Solvable potentials from below for a quartic potential in three dimensions

(a) A particle in three dimensions has H = −∇² + V with V = 4r⁴ (ħ²/2m = 1). E₀ < E₁ < … are its levels with angular momentum ℓ = 1. Bound the first levels from below, each by its own solvable potential, and enclose the spacing E₁ − E₀.
(b) As in (a), with ℓ = 2.

Bounds are rounded outwards (lower ones down, upper ones up). Percentages and bounds on E₁ − E₀ come from the rounded numbers as printed.

(a) Writing ψ = rYf(r), with Y a spherical harmonic, makes f a radial function in 5 dimensions, with ∇²f = f″ + 4f′/r and weight r⁴.

By the min–max principle, V ≥ V₀ + C everywhere puts each level at least C above the matching level of V₀. The best V₀ can differ for each n.

Level n = 0. The harmonic potential V₀ = 25r²/4 has levels eₙ = (5/2)(4n + 5). Since
  V − V₀ + 5/2 = 4r⁴ − 25r²/4 + 5/2 = 4(r² − 25/32)² + 15/256 ≥ 0
min–max gives E₀ ≥ 25/2 − 5/2 = 10.

Level n = 1. The harmonic potential V₀ = 9r² has levels eₙ = 3(4n + 5). Since
  V − V₀ + 41/8 = 4r⁴ − 9r² + 41/8 = 4(r² − 9/8)² + 1/16 ≥ 0
min–max gives E₁ ≥ 27 − 41/8 = 175/8.

Level n = 2. The harmonic potential V₀ = 16r² has levels eₙ = 4(4n + 5). Since
  V − V₀ + 16 = 4r⁴ − 16r² + 16 = 4(r² − 2)² ≥ 0
min–max gives E₂ ≥ 52 − 16 = 36.

Upper bounds. The eigenvalues of H on any two-dimensional subspace, its Ritz values, lie above E₀ and E₁ in turn. Take φ = √r·e^(−2r²) and the orthogonal χ = (r² − 3/4)φ. Matrix elements are taken as (g, Hh) = ∫(g′h′ + Vgh). Averaging over the normalized φ², ⟨rⁿ⁺²⟩/⟨rⁿ⟩ = (n + 6)/8, so ⟨1/r²⟩ = 2, ⟨r²⟩ = 3/4, ⟨r⁴⟩ = 3/4, ⟨r⁶⟩ = 15/16 and ⟨r⁸⟩ = 45/32. Then
  (φ, Hφ) = ⟨4r⁴ + 16r² − 4 + 1/(4r²)⟩ = 3 + 12 − 4 + 1/2 = 23/2
  (φ, Hχ) = ⟨4r⁶ + 13r⁴ − 24r² + 17/4 − 3/(16r²)⟩ = 15/4 + 39/4 − 18 + 17/4 − 3/8 = −5/8
  (χ, Hχ) = ⟨4r⁸ + 10r⁶ − 167r⁴/4 + 133r²/4 − 33/8 + 9/(64r²)⟩ = 45/8 + 75/8 − 501/16 + 399/16 − 33/8 + 9/32 = 153/32
  ‖χ‖² = ⟨r⁴ − 3r²/2 + 9/16⟩ = 3/4 − 9/8 + 9/16 = 3/16
The Ritz values solve (E − 23/2)(E − 51/2) = 25/12, so E₀ ≤ 37/2 − √(7² + 25/12) = 37/2 − √1839/6 < 11.4 and E₁ ≤ 37/2 + √(7² + 25/12) = 37/2 + √1839/6 < 25.7.

So 10.0 ≤ E₀ ≤ 11.4 and 21.8 ≤ E₁ ≤ 25.7, which gives 10.4 ≤ E₁ − E₀ ≤ 15.7. Numerically (not certified) the levels are 11.28, 25.45 and 41.83, so the lower bounds 10.0, 21.8 and 36.0 miss by 9.0%, 26% and 41% of the first spacing.

(b) Writing ψ = r²Yf(r), with Y a spherical harmonic, makes f a radial function in 7 dimensions, with ∇²f = f″ + 6f′/r and weight r⁶.

Level n = 0. The harmonic potential V₀ = 9r² has levels eₙ = 3(4n + 7). Since
  V − V₀ + 81/16 = 4r⁴ − 9r² + 81/16 = 4(r² − 9/8)² ≥ 0
min–max gives E₀ ≥ 21 − 81/16 = 255/16.

Level n = 1. The harmonic potential V₀ = 49r²/4 has levels eₙ = (7/2)(4n + 7). Since
  V − V₀ + 47/5 = 4r⁴ − 49r²/4 + 47/5 = 4(r² − 49/32)² + 27/1280 ≥ 0
min–max gives E₁ ≥ 77/2 − 47/5 = 291/10.

Level n = 2. The harmonic potential V₀ = 16r² has levels eₙ = 4(4n + 7). Since
  V − V₀ + 16 = 4r⁴ − 16r² + 16 = 4(r² − 2)² ≥ 0
min–max gives E₂ ≥ 60 − 16 = 44.

Upper bounds. Take φ = √r·e^(−2r²) and the orthogonal χ = (r² − 1)φ. Averaging over the normalized φ², ⟨rⁿ⁺²⟩/⟨rⁿ⟩ = (n + 8)/8, so ⟨1/r²⟩ = 4/3, ⟨r²⟩ = 1, ⟨r⁴⟩ = 5/4, ⟨r⁶⟩ = 15/8 and ⟨r⁸⟩ = 105/32. Then
  (φ, Hφ) = ⟨4r⁴ + 16r² − 4 + 1/(4r²)⟩ = 5 + 16 − 4 + 1/3 = 52/3
  (φ, Hχ) = ⟨4r⁶ + 12r⁴ − 28r² + 21/4 − 1/(4r²)⟩ = 15/2 + 15 − 28 + 21/4 − 1/3 = −7/12
  (χ, Hχ) = ⟨4r⁸ + 8r⁶ − 48r⁴ + 185r²/4 − 13/2 + 1/(4r²)⟩ = 105/8 + 15 − 60 + 185/4 − 13/2 + 1/3 = 197/24
  ‖χ‖² = ⟨r⁴ − 2r² + 1⟩ = 5/4 − 2 + 1 = 1/4
The Ritz values solve (E − 52/3)(E − 197/6) = 49/36, so E₀ ≤ 301/12 − √((31/4)² + 49/36) < 17.3 and E₁ ≤ 301/12 + √((31/4)² + 49/36) < 33.0.

So 15.9 ≤ E₀ ≤ 17.3 and 29.1 ≤ E₁ ≤ 33.0, which gives 11.8 ≤ E₁ − E₀ ≤ 17.1. Numerically (not certified) the levels are 17.21, 32.77 and 50.19, so the lower bounds 15.9, 29.1 and 44.0 miss by 8.4%, 24% and 40% of the first spacing.